Three electrons in a row of four wells, in one dimension

Three electrons (ħ = m = 1) move in the continuum on the whole line, in the potential v(x) = −6/cosh²(x + 3) − 6/cosh²(x + 1) − 6/cosh²(x − 1) − 6/cosh²(x − 3). They have the softened Coulomb repulsion w(r) = 1/√(r² + 0.25). E is the lowest doublet, and E′ the lowest quartet.

Bounds, including those on v, orbital energies and Onsager's cost, are rounded outwards (lower ones down, upper ones up). Gaps come from the printed numbers.

Cutting the line at ±6 with Neumann conditions can only lower E, and v ≥ −0.061 outside. With one, two or three electrons out there, their repulsion dropped and the rest bounded as below, the energy is at least −11.270 − 0.061 = −11.331, −5.962 − 2 × 0.061 = −6.084 or −3 × 0.061 = −0.183. So a lower bound for |x| < 6 holds on the whole line, up to −11.331.

Inside the cuts, orbitals 1 to 4 have energies of at least −5.962, −5.671, −5.194, −4.991. Dropping w gives E ≥ −2 × 5.962 − 5.671 = −17.595.

Onsager: w is positive definite, so the three electrons with countercharges 0.5, 0.8, 0.8 and 0.5 at −3, −1, 1 and 3 have energy ≥ 0, self-terms included. In place of their repulsion, v gains 0.5w(|x + 3|) + 0.8w(|x + 1|) + 0.8w(|x − 1|) + 0.5w(|x − 3|), at a cost of ½(3 + 0.5² + 0.8² + 0.8² + 0.5²)w(0) + 1.44w(2) + 0.8w(4) + 0.25w(6) ≤ 5.719. The new levels inside the cuts give E ≥ −2 × 4.023 − 3.890 − 5.719 = −17.655, worse than dropping w.

A preliminary trial state gives E ≤ −15.81. Bazley's inequality w ≥ P[P(w + c)⁻¹P]⁻¹P − c holds for any projection P and shift c > 0. If P keeps the orbital products with energy under the cutoff −15.81 + 3c, all others stay at or above −15.81, and a finite matrix gives the bound. Projected singly, the pairs in the orbitals (1,1,2), even or odd under exchange, would trade means for harmonic means:
pair | number | ⟨w⟩ | 1/⟨1/(w + 0.1)⟩ − 0.1
(1,1) even | 1 | 0.927 | 0.676
(1,2) odd | 1.5 | 0.787 − 0.338 ≈ 0.449 | 0.389
(1,2) even | 0.5 | 0.787 + 0.338 ≈ 1.125 | 0.863
First order is about −17.595 + 0.927 + 1.5 × 0.449 + 0.5 × 1.125 ≈ −15.432. The cutoff −15.51 keeps 19 doublets and gives −15.857. The best trial state's main configurations in the first eight orbitals have these uncertified weights.
orbitals | energy | in that matrix's lowest state | in the best trial state
(1,1,2) | −2 × 5.962 − 5.671 = −17.595 | 0.6571 | 0.6164
(1,2,3) | −5.962 − 5.671 − 5.194 = −16.827 | 0.1669 | 0.1734
(1,1,4) | −2 × 5.962 − 4.991 = −16.915 | 0.1224 | 0.1386
(1,3,4) | −5.962 − 5.194 − 4.991 = −16.147 | 0.0309 | 0.0348
(2,2,4) | −2 × 5.671 − 4.991 = −16.333 | 0.0101 | 0.0122
(2,3,3) | −5.671 − 2 × 5.194 = −16.059 | 0.0067 | 0.0079
(2,4,4) | −5.671 − 2 × 4.991 = −15.653 | 0.0058 | 0.0058
all others | – | 0.0001 | 0.0109

Rayleigh–Ritz with walls at ±6 gives upper bounds, and gaps are relative to w's effect, 1.77.
c | cutoff | Neumann states | lower | upper | gap | time
0.1 | −15.51 | 19 | −15.857 | −15.792 | 3.7% | 40 ms
0.7 | −13.71 | 52 | −15.830 | −15.816 | 0.79% | 60 ms
1.5 | −11.31 | 130 | −15.8228 | −15.8195 | 0.19% | 70 ms
3 | −6.81 | 445 | −15.82094 | −15.82018 | 0.043% | 0.18 s
5 | −0.81 | 1175 | −15.82052 | −15.82032 | 0.011% | 0.99 s
At the fixed cutoff −6.81, c = 0.15 gives −15.82290, c = 1.5 gives −15.82138, c = 3 gives −15.82094 and c = 3.3 gives only the omitted states' −6.81 − 3 × 3.3 = −16.71. Altogether −15.82052 ≤ E ≤ −15.82032.

The same method encloses the other state.
state | bound without w (inside the cuts) | main orbitals and weight | lower | upper | minus E
lowest quartet | −16.827 | (1,2,3), 90% | −15.599435 | −15.599404 | [0.220885, 0.221116]

Other repulsions give:
w | E | E′ − E
0.1/√(r² + 0.25) | [−17.38107, −17.38100] | [0.68633, 0.68642]
0.25/√(r² + 0.25) | [−17.07764, −17.07734] | [0.57514, 0.57547]
0.5/√(r² + 0.25) | [−16.61257, −16.61189] | [0.42116, 0.42189]
1.5/√(r² + 0.25) | [−15.16243, −15.16195] | [0.11867, 0.11926]